Ground state of 5 particles with the Yukawa repulsion exp(−0.5r)/r in a 3D harmonic trap

5 identical classical particles move in 3 dimensions, each with the energy U = ρ²/2 at distance ρ from the centre. Each of the 10 pairs adds v = exp(−0.5r)/r, with r the straight-line distance. Enclose the lowest energy E₀ over all configurations.

Bounds are rounded outwards (lower ones down, upper ones up). Gaps come from the printed bounds, and shares of the gap are rounded so that they add up.

The tangent in r² at r = 1.6 gives v ≥ 0.53357 − 0.09873r² (rounded outwards). As Σ_pairs r² ≤ 5 Σρ², each particle is left with U − 0.49365ρ² ≥ 0, and E₀ ≥ 5.335.

The best of 600 numerical descents (point group D3h), with its particles grouped by ρ, and with distances and energies from the unrounded positions:
particles | ρ | nearest r | ΣU | Σv within
5 | 1.01 to 1.03 | 1.443 | 2.5883 | 2.9131
The total, verified and rounded up, gives E₀ ≤ 5.502.

Let K(x, x′) = Σ_m K_m(ρ, ρ′) P_m(cos γ), with Legendre polynomials of the angle γ at the centre. If each K_m is a positive semidefinite form in a few functions of ρ, then Σ_ij K, with i = j included, is a sum of squares. Subtracting it and sharing the one-body terms among the pairs gives E₀ ≥ 10 min [v − 2K(x, x′) + W(x) + W(x′)] with W = [U − K(x, x)]/4. With functions adapted to the trial configuration above, a semidefinite program picks K at sampled positions, and the minimum is then bounded rigorously on small cells, and far out by the growth of U. Its dual, the relaxed optimum, is a pair distribution that no configuration need have. The table gives its (uncertified) particle count and mean ρ. Gaps are relative to 5a|v′(a)| = 2.91, with a = 1.44 the median nearest distance.
functions for m = 0, 1, … | relaxed optimum | lower bound | gap | seconds
2 1 | 5 at 1.01 | 5.368 | 4.6% | 6.3
3 2 1 | 5 at 1.02 | 5.471 | 1.1% | 6.4
4 2 2 1 | 5 at 1.02 | 5.471 | 1.1% | 6.4
4 3 2 1 1 1 | 5 at 1.02 | 5.473 | 1.0% | 6.5
5 3 3 2 2 1 1 0 1 | 5 at 1.02 | 5.473 | 1.0% | 7.1

A harmonic costs nothing on a thin shell where its own sum vanishes. On the trial's largest row, the unrounded angles give Σ_ij P_m(cos γ) = 0, 0.25, 5.63, 9.77, 2.46, 5.19, 1.66, 9.84 for m = 1 to 8. Of the best kernel's gap of 0.029 (with shares from unrounded values), 42% is the trial's Σ_ij K, led by m = 2 (30%) and m = 5 (12%). Passing from sampled positions to whole cells loses 1%, and the rest is pairs above the minimum.

In all, 5.473 ≤ E₀ ≤ 5.502, a gap of 1.0% against the tangent's 5.7%.